Anisotropic Rabi model: bounds on ⟨a†a⟩

A doublet (σz = ±1, σ₊ = σ₋† = |↑⟩⟨↓|) couples to an untruncated oscillator a. In units of a's quantum,
H = a†a + 1.5σz + 0.6(aσ₊ + a†σ₋) + 0.8(a†σ₊ + aσ₋).
Enclose ⟨a†a⟩ in the lowest of the states that H connects to |0,↑⟩ (no quanta).

Bounds are rounded outwards (lower ones down, upper ones up), and pivots are rounded down. Widths come from the printed numbers.

aσ₋ annihilates |0,↑⟩, and a†σ₋ and a†σ₊ alternately generate |0,↑⟩, |1,↓⟩, |2,↑⟩, |3,↓⟩, |4,↑⟩, …. In this chain d(n) = ⟨n|H|n⟩ and β(n) = ⟨n−1|H|n⟩², counting sites from 0.
|2j,↑⟩: d(2j) = 2j + 1.5, β(2j) = 0.64(2j).
|2j+1,↓⟩: d(2j+1) = (2j+1) − 1.5 = 2j − 0.5, β(2j+1) = 0.36(2j+1).
Thus d = 1.5, −0.5, 3.5, 1.5, 5.5, 3.5, 7.5, 5.5, … and β = 0, 0.36, 1.28, 1.08, 2.56, 1.8, 3.84, 2.52, ….

The lowest state is a trial state for H + εa†a, whose lowest level therefore obeys E(ε) ≤ E(0) + ε⟨a†a⟩. So E(0) is needed from above, and E(±ε) from below. The state ψ = (24, −100, 29, −15, 4, −1) has Σψ² = 11659 and Σdψ² = 864 − 5000 + 2943.5 + 337.5 + 88 + 3.5 = −763.5, and the links subtract 2(2400√0.36 + 2900√1.28 + 435√1.08 + 60√2.56 + 4√1.8) ≥ 10548.8, so ⟨H⟩ ≤ (−763.5 − 10548.8)/11659 ≤ −0.9702. Its own value of a†a, (10000 + 1682 + 675 + 64 + 5)/11659 ≈ 1.07, is no bound.

For ε = 0.05, d(2j) = 2.1j + 1.5 and d(2j+1) = 2.1j − 0.45. For any weight q > 0, a link can lower the energy by at most qψ(n)² + (β/q)ψ(n−1)², by a completed square. So H ≥ diag R, with R(n) = d(n) − q(n) − β(n+1)/q(n+1) and q(0) = 0. The weights q(2j) = 0.8(2j) and q(2j+1) = 0.5(2j+1) give
R(2j) = 2.1j + 1.5 − 0.8(2j) − 0.72 = 0.5j + 0.78,
R(2j+1) = 2.1j − 0.45 − 0.5(2j+1) − 0.8 = 1.1j − 1.75.
Beyond site 5, R(n) ≥ R(7) = 1.55 ≥ x = −0.9178, so there the pivots of H − x, eliminated inwards by p(n) = d(n) − x − β(n+1)/p(n+1), are at least q(n). From q(6) = 4.8, rounding down:
p(5): 4.6678 − 3.84/4.8 → 3.8678
p(4): 6.6178 − 1.8/3.8678 → 6.1524
p(3): 2.5678 − 2.56/6.1524 → 2.1517
p(2): 4.5178 − 1.08/2.1517 → 4.0158
p(1): 0.4678 − 1.28/4.0158 → 0.149
p(0): 2.4178 − 0.36/0.149 → 0.0016
All are positive, so E(0.05) ≥ −0.9178.

For ε = −0.05, d(2j) = 1.9j + 1.5 and d(2j+1) = 1.9j − 0.55. The same q gives R(2j) = 0.3j + 0.78 and R(2j+1) = 0.9j − 1.85. Beyond site 5, R(n) ≥ R(7) = 0.85 ≥ x = −1.0239, and from q(6) = 4.8:
p(5): 4.2739 − 3.84/4.8 → 3.4739
p(4): 6.3239 − 1.8/3.4739 → 5.8057
p(3): 2.3739 − 2.56/5.8057 → 1.9329
p(2): 4.4239 − 1.08/1.9329 → 3.8651
p(1): 0.4739 − 1.28/3.8651 → 0.1427
p(0): 2.5239 − 0.36/0.1427 → 0.0011
So E(−0.05) ≥ −1.0239.

Hence ⟨a†a⟩ ≥ (−0.9178 + 0.9702)/0.05 = 1.048 and ⟨a†a⟩ ≤ (−0.9702 + 1.0239)/0.05 = 1.074. With more digits in the energies, and ⟨a†a⟩ ≈ 1.06 as the scale:
last site kept | ε | lower | upper | width/⟨a†a⟩
2 | ±0.1 | 0.53 | 1.64 | 1.0
2 | ±0.01 | −3.83 | 5.89 | 9.2
2 | ±0.001 | −47.6 | 49.6 | 92
5 | ±0.1 | 1.050 | 1.075 | 0.024
5 | ±0.01 | 1.048 | 1.074 | 0.025
5 | ±0.001 | 0.94 | 1.18 | 0.23
10 | ±0.1 | 1.050 | 1.074 | 0.023
10 | ±0.01 | 1.0600 | 1.0623 | 0.0022
10 | ±0.001 | 1.06099 | 1.06122 | 2.2e-4

The curvature −E″(0) ≈ 0.22 adds about 0.22|ε| to the width at small ε, while errors in the energies are divided by |ε|. From the row with last site 10 and ε = ±0.001, 1.06099 ≤ ⟨a†a⟩ ≤ 1.06122.